Temple and Schur bounds for V₅ as an edge-capped square

All 5 sites are V⁴⁺ (s = 1/2). H = Σ J Sᵢ·Sⱼ over 6 bonds (model values, cm⁻¹):
J = 150 on 1–2
J = 120 on 1–4, 2–3, 3–4
J = 40 on 2–5
J = 35 on 1–5
Bound E(S), the lowest energy of total spin S, and find the ground state's spin.

Bounds are rounded outwards (lower ones down, upper ones up), and the squared elements w and the terms of Schur's sum are rounded up. Errors and differences come from the printed numbers.

With S(…) summing spins, H is H₀ = 120 S(1,3)·S(2,4) plus V = 30 S₁·S₂ + 35 S₁·S₅ + 40 S₂·S₅. If S(1,3), S(2,4) and S(1,2,3,4) have spins a, b and c, H₀ has Kambe's levels ε = −60 a(a+1) − 60 b(b+1) + 60 c(c+1). Piece by piece,
  15 S(1,2,5)² ≥ 15×(1/2)×(3/2) = 11.25
  5 S₅·S(1,2) ≥ −5×(1/2)×(1 + 1) = −5
  5 S₂·S₅ ≥ −5×(1/2)×(1/2 + 1) = −3.75
Pairs in several pieces get their full J: 30 + 5 = 35 on 1–5; 30 + 2×5 = 40 on 2–5. Subtract the squares' s(s+1) terms, 45×0.75 = 33.75. So V ≥ 11.25 − 5 − 3.75 − 33.75 = −31.25.

By Weyl, a sector's nth level is at least its nth ε − 31.25; ρ is this bound for n = 2. Its first Kambe state has ⟨H⟩ = η ≥ E, where each bond of V adds J × projection factors × the dot product of the groups it joins. V's squared elements w to other states follow from 6j symbols, and only nonzero ones are listed. Temple gives E ≥ η − Σw/(ρ − η) if η < ρ. The Schur complement gives E ≥ L if L < ρ and Σ w/(ε − 31.25 − L) ≤ η − L.

S = 1/2, 5 multiplets: (a, b, c) = (1, 1, 0) at ε = −240, (1, 1, 1) at −120, (0, 0, 0) at 0, (0, 1, 1) at 0, …
  η = −240 + 30×(1/2)×(1/2)×(−2) + 0 + 0 = −255, and ρ = −151.25.
  To (1, 1, 1) at −120: w = (35 − 40)²×1/8 = 3.125
  To (0, 0, 0) at 0: w = 30²×3/16 = 168.75
  To (0, 1, 1) at 0: w = 35²×1/16 < 76.57
  To (1, 0, 1) at 0: w = 40²×1/16 = 100
  Temple: E ≥ −255 − 348.445/103.75 ≥ −258.36.
  Schur: L = −256.57 works, as 3.125/105.32 + 168.75/225.32 + 76.57/225.32 + 100/225.32 ≤ 0.03 + 0.749 + 0.34 + 0.444 = 1.563 ≤ 1.57.

S = 3/2, 4 multiplets: (a, b, c) = (1, 1, 1) at ε = −120, (0, 1, 1) at 0, (1, 0, 1) at 0, (1, 1, 2) at 120.
  η = −120 + 30×(1/2)×(1/2)×(−1) + 35×(1/4)×(1/2) + 40×(1/4)×(1/2) = −118.125, and ρ = −31.25.
  To (0, 1, 1) at 0: w = (2×30 + 35)²×1/32 < 282.04
  To (1, 0, 1) at 0: w = (2×30 + 40)²×1/32 = 312.5
  To (1, 1, 2) at 120: w = (35 − 40)²×5/64 < 1.9532
  Temple: E ≥ −118.125 − 596.4932/86.875 ≥ −125.00.
  Schur: L = −124.51 works, as 282.04/93.26 + 312.5/93.26 + 1.9532/213.26 ≤ 3.0243 + 3.3509 + 0.0092 = 6.3844 ≤ 6.385.

Diagonalization certifies −256.295 ≤ E(1/2) ≤ −256.294. Errors from that upper end, relative to η − E ≈ −255 + 256.294 = 1.294, with Schur and Ritz keeping the lowest Kambe states exactly:
  Weyl: ≥ −271.25 (1156%)
  Temple: ≥ −258.36 (160%)
  1 state: ≥ −256.57 (21%), ≤ −255 (100%)
  2 states: ≥ −256.57 (21%), ≤ −255.02 (98.5%)
Second-order perturbation theory, −255 − 3.125/120 − 168.75/240 − 76.57/240 − 100/240 ≈ −256.46, is too low by 13% of η − E.

For other spins Weyl gives E(5/2) ≥ 88.75 from (1, 1, 2). So S = 1/2 is lowest, by between −124.51 + 256.294 = 131.784 and −118.125 + 256.295 = 138.17 cm⁻¹.